Combining N-representability conditions on a budget: 5 electrons in 6 orbitals of BeN at 1.23 Å

BeN, with its nuclei 1.23 Å apart along z. We keep 5 electrons in 6 atom-centred combinations of ROHF/cc-pVDZ orbitals of the doublet, and freeze the other 6. They are 1 = sp(N), 2 = px(Be), 3 = px(N), 4 = py(Be), 5 = py(N), 6 = sp(Be).

H = Σ h_pq E_pq + ½ Σ (pq|rs)(E_pq E_rs − δ_qr E_ps), where E_pq = a_p†a_q + b_p†b_q, and a and b annihilate up and down electrons. Our bounds are for this finite model, defined by these rounded integrals, with h_pq = h_qp, (pq|rs) = (qp|rs) = (rs|pq) and all others zero. All energies are in millihartree.
h11 = −2607, h22 = −1356, h33 = −2564, h44 = −1357, h55 = −2558, h66 = −1268, h16 = −14, h23 = −137, h45 = −142
(11|11) = 711, (11|22) = 287, (11|33) = 636, (11|44) = 287, (11|55) = 633, (11|66) = 229, (22|22) = 378, (22|33) = 315, (22|44) = 338, (22|55) = 305, (22|66) = 344, (33|33) = 741, (33|44) = 305, (33|55) = 663, (33|66) = 244, (44|44) = 380, (44|55) = 316, (44|66) = 345, (55|55) = 736, (55|66) = 245, (66|66) = 428
(12|12) = 6, (13|13) = 51, (14|14) = 6, (15|15) = 50, (16|16) = 2, (23|23) = 8, (24|24) = 20, (25|25) = 1, (26|26) = 49, (34|34) = 1, (35|35) = 38, (36|36) = 3, (45|45) = 8, (46|46) = 49, (56|56) = 3
(11|16) = 11, (11|23) = −13, (11|45) = −11, (22|16) = 4, (22|23) = 5, (22|45) = 5, (33|16) = 11, (33|23) = −10, (33|45) = −7, (44|16) = 4, (44|23) = 4, (44|45) = 7, (55|16) = 11, (55|23) = −9, (55|45) = −7, (66|16) = 9, (66|23) = −6, (66|45) = −5
(12|13) = −5, (12|26) = −8, (12|36) = 2, (13|26) = 1, (13|36) = −3, (14|15) = −5, (14|46) = −9, (14|56) = 2, (15|46) = 1, (15|56) = −3, (16|23) = −1, (16|45) = −1, (23|45) = 5, (24|25) = 1, (24|34) = 1, (24|35) = 5, (25|34) = 1, (26|36) = −8, (46|56) = −9

What is the best lower bound on the energy E of the lowest doublet that we can find, if the conditions that we add to P, Q and G may cost 2000 in all? The variational 2-RDM (two-electron reduced density matrix) lower bound, or bootstrap, is a semidefinite program. Its unknowns are the one- and two-body moments (expectation values), and it minimizes ⟨H⟩ under conditions that the true state meets. The moments that it finds, the minimizer, need not be those of any state. They can be taken real, and averaged over spin rotations and the changes of orbitals' signs that leave H unchanged. For an open shell, averaging over rotations makes the program smaller but the bound weaker. We start with the sum rules ⟨N⟩ = 5, ⟨E_pq N⟩ = 5⟨E_pq⟩ and ⟨S²⟩ = ¾, and with ⟨O†O⟩ ≥ 0 for every O that removes two electrons (the P condition), adds two (Q) or moves one (G).

For orbital 1, say, α1 = a1†a1, β1 = b1†b1, α1′ = 1 − α1, n1 = E11, q1 = n1 − 1, S1 is its spin, and s1 and d1 project on single and double occupation. A configuration lists the number of electrons in each orbital. The upper bound comes from a trial state, here the lowest doublet eigenvector, at −7060.640. Its main configurations, with their weights rounded down, are 211010 36.6%, 202010 15.5%, 202100 11.7%, 211100 10.7%, 102011 10.1%, 111011 6.0%. Numbers are computed in floating point unless they are called proved. Proved bounds are rounded outwards. Unproved energies and gains can be off by 1 in their last digit, as we round them so that they add up. Working uses the printed numbers, an expectation value given without working uses the unrounded moments, and a 0 may be a small number rounded.

P, Q and G give −7074.048, which leaves a gap of 13.408. We show a few of the moments, rounded, in units of 10⁻⁴. We mostly pick ones that differ a lot from the trial state's, or that a test below depends on.
moment | meaning | trial state | minimizer
n4 | electrons in py(Be) | 2561 | 3989
q2 | excess electrons in px(Be) | −3275 | −4630
q3 | excess electrons in px(N) | 3279 | 1385
q5 | excess electrons in py(N) | −2502 | −495
s5 | py(N) singly occupied | 7440 | 7152
S4·S5 | spin correlation of py(Be) and py(N) | 0 | −1518
E45 | an electron from py(N) to py(Be) | 4098 | 5590
Against the trial state, the minimizer changes the terms of H that move no electrons by −12.40. Among the others, it saves most on moving an electron from py(N) to py(Be) (−49.20).

Erdahl's T1 condition is ⟨O†O + OO†⟩ ≥ 0 for any sum O of products of three annihilators. The three-body terms cancel. T2 is like T1, but for products of a creator followed by two annihilators. The negative eigenvalues of the whole T1 matrix, over spin orbitals, add up to −2174 in those units, with most weight on products of the orbitals 455 (10%), 136 (7%), 156 (7%) and 123 (6%). Those of T2 add up to −7624, led by 2†23 (5%), 1†16 (4%), 1†15 (4%) and 1†13 (3%).

To find the numbered tests, we scan thousands of simple inequalities at the minimizer, and pick a few that it breaks, favouring short ones with a large estimated gain.

(1) X = n4 + q5, the electrons in py(Be) and py(N) less 1, takes integer values, so X² ≥ X.
⟨X⟩ = ⟨n4 + q5⟩ = 3989 + (−495) = 3494
⟨X²⟩ = ⟨1 + n4 + 2 d4 − s5 + 2 n4q5⟩ = 10000 + 3989 + 2(187) − 7152 + 2(−1965) = 3281
⟨½X(X − 1)⟩ = ½(3281) − ½(3494) = −106.5, which is impossible. The trial state gives 29.6.

(2) This tests the amplitude for moving an electron from py(N) to py(Be) with the T1 operators u = a4a5b5, v = a4b4a5 and w = a1b1a5, writing (u,v) for ⟨u†v + vu†⟩.
(u,u) = ⟨α4α5β5 + α4′α5′β5′⟩ = ⟨1 − α4 − α5 − β5 + α4α5 + α4β5 + α5β5⟩ = 10000 − 1995 − 4753 − 4753 + 0 + 1012 + 1177 = 688
(v,v) = ⟨α4β4α5 + α4′β4′α5′⟩ = ⟨1 − α4 − β4 − α5 + α4β4 + α4α5 + β4α5⟩ = 10000 − 1995 − 1995 − 4753 + 187 + 0 + 1012 = 2456
(w,w) = ⟨α1β1α5 + α1′β1′α5′⟩ = ⟨α5 + α1′β1′ − α1′α5 − β1′α5⟩ = 4753 + 183 − 611 − 863 = 3462
(u,v) = ⟨b4†b5 − b4†b5α4 − b4†b5α5⟩ = 2795 − 370 − 990 = 1435
(u,w) = ⟨−a4†b5†b1a1⟩ = −454
(v,w) = ⟨a4†b4†b1a1⟩ = −173
For O = 10u − 5v + w, (O,O) = 100(688) + 25(2456) + 3462 − 100(1435) + 20(−454) − 10(−173) = −17188, which is impossible. The trial state gives 15251.

(3) X = α2 + β2 + α3 + β3 + β6 − β1′ − 1 takes integer values, so X(X − 1) ≥ 0.
⟨½X(X − 1)⟩ = ⟨1 + 2 β1′ − α2 − β2 − α3 − β3 − β6 − β1′α2 − β1′β2 − β1′α3 − β1′β3 − β1′β6 + α2β2 + α2α3 + β2α3 + α2β3 + β2β3 + α2β6 + β2β6 + α3β3 + α3β6 + β3β6⟩ = 10000 + 2(1247) − 2685 − 2685 − 5692 − 5692 − 1122 − 178 − 274 − 972 − 780 − 1122 + 425 + 0 + 1901 + 1901 + 0 + 127 + 191 + 2504 + 863 + 700 = −96, which is impossible. The trial state gives 48. Mixing in 96/144 ≈ 67% of the trial state would repair it, so alone it can close at most that much of the gap.

T2′ extends T2 by letting each of its two squares add its own single annihilators, on any of the same orbitals, to O. Braces limit O to some orbitals. Three sets in braces give the orbitals for each of O's three factors. Doublet or quartet limits O to that spin. We can ask that a few orbitals have a positive reduced density matrix, with only the electron numbers and spins that the other orbitals can complete. Its higher moments are new unknowns, shared with any other condition on those orbitals.
A condition's cost is its number of Lagrange multipliers: one for an equation or inequality, and r(r + 1)/2 for each spin block with r rows, which makes 2034 for P, Q and G. Its least eigenvalue is that of its matrix at the current minimizer, in the moments' units, with a row for each distinct product of operators. Its gain is the rise in the bound when we add it and solve again. A density matrix has a row for each allowed state. Higher moments are chosen to make the least eigenvalue as large as possible, even where kept conditions share them.
These are the candidates, each tried on its own. Some come from the tests. The others are of types drawn at random, with any orbitals picked from many choices for a large estimated gain, at this minimizer or at the one with another candidate added.
condition | cost | least eigenvalue | gain
(a) (3) alone | 1 | – | 0.286
(b) T1 on {1,4,5} | 37 | −163 | 0.643
(c) density matrices of {1,2,3}, {1,4,5}, {2,3,5} and {2,3,6} | 416 | −12 | 4.467
(d) doublet T2 on {1,6}†{2,3,4,5}{2,3,4,5} | 528 | −72 | 0.162
(e) T2 on {1,6}†{2,3,4,5}{2,3,4,5} | 606 | −72 | 0.162
(f) T2′ on {2,3,4,5}†{3}{2,4,5} | 606 | −56 | 0.292
(g) T1 on {1,2,3,4,5} | 875 | −180 | 1.848
(h) quartet T2 on {1,2,3,4,5} | 1275 | −85 | 1.046

Do the gains add? We try some pairs.
conditions | cost | sum of their gains | gain together
(a) and (e) | 607 | 0.448 | 0.548
(a) and (g) | 876 | 2.134 | 1.848
(a) and (h) | 1276 | 1.332 | 1.679
(b) and (d) | 565 | 0.805 | 0.770
(b) and (f) | 643 | 0.935 | 0.908
(b) and (g) | 912 | 2.491 | 1.848
(b) and (h) | 1312 | 1.689 | 1.605
(c) and (f) | 1022 | 4.759 | 4.467
(c) and (h) | 1691 | 5.513 | 4.504
(d) and (h) | 1803 | 1.208 | 1.336
(e) and (f) | 1212 | 0.454 | 0.477
(e) and (g) | 1481 | 2.010 | 1.937
Of these pairs, (c) and (h) overlap most, by 1.009. (a) and (h) help each other most, by 0.347.

These are all the combinations that fit the budget and leave no room for another candidate.
conditions | cost | sum of their gains | gain together
(a), (b), (c), (d) and (e) | 1588 | 5.720 | 4.816
(a), (b), (c), (d) and (f) | 1588 | 5.850 | 4.816
(a), (b), (c), (d) and (g) | 1857 | 7.406 | 5.131
(a), (b), (c), (e) and (f) | 1666 | 5.850 | 4.816
(a), (b), (c), (e) and (g) | 1935 | 7.406 | 5.131
(a), (b), (c), (f) and (g) | 1935 | 7.536 | 4.934
(a), (b), (c) and (h) | 1729 | 6.442 | 4.504
(a), (b), (d), (e) and (f) | 1778 | 1.545 | 1.184
(a), (b), (d) and (h) | 1841 | 2.137 | 2.091
(a), (b), (e) and (h) | 1919 | 2.137 | 2.091
(a), (b), (f) and (h) | 1919 | 2.267 | 1.740
We keep (a), (b), (c), (d) and (g). Adding up the separate gains would have chosen (a), (b), (c), (f) and (g), and lost 0.197.

The gap is now 8.277. What is still wrong with the minimizer?
moment | meaning | trial state | minimizer
q3 | excess electrons in px(N) | 3279 | 1110
q5 | excess electrons in py(N) | −2502 | −236
S4·S5 | spin correlation of py(Be) and py(N) | 0 | −1679
E45 | an electron from py(N) to py(Be) | 4098 | 5846
E53² | a pair from px(N) to py(N) | −159 | −477
Against the trial state, the minimizer changes the terms of H that move no electrons by −9.44. Among the others, it saves most on moving an electron from py(N) to py(Be) (−57.52).

The negative eigenvalues of T1 add up to −883, led by 123 (9%), 145 (9%), 116 (7%) and 136 (7%). Those of T2 add up to −2030, led by 4†45 (3%), 2†23 (3%), 6†23 (3%) and 2†12 (3%).

Leaving out each addition in turn would lose 0.000, 0.000, 3.191, 0.197 and 0.315. So T1 on {1,4,5}, for one, could now be dropped. For comparison, P, Q and G would leave 9.337 with all of T1 at a cost of 2695, or 1.709 with all of T2′ at a cost of 30201.

For the member of the multiplet with Sz = S, which S₊ annihilates, instead of the average over rotations, P, Q and G alone would cost 5772 and leave an energy gap of 6.097.

For the conditions that we kept, the Lagrange multipliers write H as a constant plus terms with nonnegative expectation values (a sum-of-squares certificate, too long to print). Rounding them and the trial state, checking in exact arithmetic and rounding the result outwards proves −7068.917 ≤ E ≤ −7060.639.
Evaluating the certificate in the trial state shows where the remaining gap is, rounded so as to add up: 1.819 in P, 0.594 in Q, 3.606 in G, 1.542 in the density matrices of {1,2,3}, {1,4,5}, {2,3,5} and {2,3,6}, 0.413 in doublet T2 on {1,6}†{2,3,4,5}{2,3,4,5} and 0.303 in T1 on {1,2,3,4,5}. The other conditions have under 0.001 each.